A particle in a floor plan of 14 rectangles

· · · A · ·
· · · B C ·
D E F G H I
J K L · M ·
· · · · N ·

The columns are 1, 2, 4, 2, 1 and 4 wide, and the rows, from the top, 2, 2, 3, 2 and 1 high. Bound the lowest eigenvalue λ of the continuum −∇² in the lettered region, with ψ = 0 on its walls. Then bound the probabilities of some well-occupied rectangles.

Bounds, including those on probabilities, are rounded outwards (lower ones down, upper ones up). Gaps and the probabilities' ranges come from the printed bounds.

Enlarging the region lowers λ, so the enclosing 14×10 box gives λ ≥ π²(1/196 + 1/100) ≥ 0.1490. Rounding it into a disc of the same area 69 also lowers it (Faber–Krahn), so λ ≥ 2.4048²π/69 ≥ 0.2633. Along a wall-to-wall chord of length ℓ, the kinetic energy is at least π²/ℓ² per unit probability. Summed over the axis-parallel chords through a point, 1/ℓ² is 1/196 + 1/64 = 65/3136 in H; 1/196 + 1/49 = 5/196 in G; 1/196 + 1/25 = 221/4900 in D, E and F; 1/49 + 1/25 = 74/1225 in J, K and L; 1/196 + 1/9 = 205/1764 in I; 1/64 + 1/9 = 73/576 in C; and no less in A, B, M and N. So λ ≥ 65π²/3136 ≥ 0.2045.

The inscribed 7×5 rectangle DEFJKL gives λ ≤ 74π²/1225 ≤ 0.5963. A better trial state mixes the normalized ground states of two rectangles, each extended by zero: u₁ on DEFJKL (7×5, level 0.5963) and u₂ on DEFGHI (14×3, level 1.147). Where they overlap, (∫uᵢuⱼ, ∫∇uᵢ·∇uⱼ) is (0.439, 0.196) for u₁u₂. These are rounded to the safe side, and ψ = 10u₁ + u₂ has ∫ψ² ≥ 109.78 and ∫|∇ψ|² ≤ 64.697, so λ ≤ 0.5894.

Hersch's method gives each shared edge its own number p, and adds p∫ψ² over that edge to the energy on one side and −p∫ψ² on the other, which changes nothing in total. Each rectangle then separates into intervals with these Robin coefficients at their ends (∞ at walls), and λ is at least the lowest rectangle's level. The table gives each interval's two coefficients and its ground state, with rounded constants and coordinates measured within the rectangle, and adds up the exact levels, each rounded down.

rectangle | x ends: ground state | y ends: ground state | level ≥
A | (∞, ∞): sin(πx/2) | (−1.4, ∞): sinh(1.39(2−y)) | 2.467 − 1.930 = 0.537
B | (∞, 0.79): sin(1.10x) | (−0.83, 1.4): sinh(0.813(2−y) + 0.66) | 1.204 − 0.662 = 0.542
C | (−0.79, ∞): sin(0.777(1−x)) | (−0.54, ∞): sinh(0.247(2−y)) | 0.604 − 0.061 = 0.543
D | (∞, −0.95): sin(0.385x) | (0.2, ∞): sin(0.627(3−y)) | 0.148 + 0.392 = 0.540
E | (0.95, −0.15): sin(0.406x + 0.40) | (0.16, ∞): sin(0.609(3−y)) | 0.165 + 0.371 = 0.536
F | (0.15, 0.32): cos(0.312x − 0.45) | (0.29, ∞): sin(0.661(3−y)) | 0.097 + 0.437 = 0.534
G | (−0.32, 0.37): sinh(0.301(2−x) + 1.1) | (∞, 0.83): sin(0.793y) | −0.091 + 0.628 = 0.537
H | (−0.37, 0.75): sin(0.302(1−x) + 0.38) | (3.05, 0.54): sin(0.676y + 0.22) | 0.090 + 0.456 = 0.546
I | (−0.75, ∞): sinh(0.746(4−x)) | (∞, ∞): sin(πy/3) | −0.557 + 1.096 = 0.539
J | (∞, −0.95): sin(0.385x) | (∞, −0.2): sin(0.632y) | 0.148 + 0.399 = 0.547
K | (0.95, −0.23): sin(0.308x + 0.31) | (∞, −0.16): sin(0.668y) | 0.094 + 0.445 = 0.539
L | (0.23, ∞): sin(0.500(4−x)) | (∞, −0.29): sin(0.538y) | 0.250 + 0.289 = 0.539
M | (∞, ∞): sin(πx) | (3.06, −3.05): sinh(3.05y + 3.2) | 9.869 − 9.303 = 0.566
N | (∞, ∞): sin(πx) | (∞, −3.06): sinh(3.05y) | 9.869 − 9.280 = 0.589

Hence λ ≥ 0.534, set by F. Subdividing tightens this. Each row below uses the optimal p on its grid for the lower bound, and Rayleigh–Ritz with piecewise biquadratic functions for the upper one. Graded parts grow as 1:3:5:… from both ends.

parts per side | numbers p | functions | lower | upper | gap/upper | time
1 | 16 | 33 | 0.536 | 0.574 | 6.6% | 8 ms
2 equal | 88 | 177 | 0.552 | 0.569 | 3.0% | 20 ms
4 equal | 400 | 801 | 0.5603 | 0.5672 | 1.2% | 40 ms
8 equal | 1696 | 3393 | 0.5637 | 0.5667 | 0.53% | 0.1 s
8 graded | 1696 | 3393 | 0.5649 | 0.5665 | 0.28% | 0.3 s
16 graded | 6976 | 13953 | 0.56596 | 0.56638 | 0.074% | 0.8 s

The certificate's 0.534 closes 89% of the gap between Faber–Krahn's 0.2633 and the upper bound 0.56638.

Add a potential ±v where the ground state has probability P. As a trial state it gives λ(±v) ≤ λ ± vP, so with λ ≤ 0.56638, Hersch's lower bounds on λ(+v) and λ(−v) confine P.

place | v | λ(+v) ≥ | λ(−v) ≥ | proved range of P | best trial state
F | 0.05 | 0.58972 | 0.54059 | 46.6% to 51.6% | 49.1%
E | 0.05 | 0.57483 | 0.55581 | 16.9% to 21.2% | 19.1%
L | 0.1 | 0.58387 | 0.54570 | 17.4% to 20.7% | 19.1%
K | 0.1 | 0.57358 | 0.55686 | 7.2% to 9.6% | 8.4%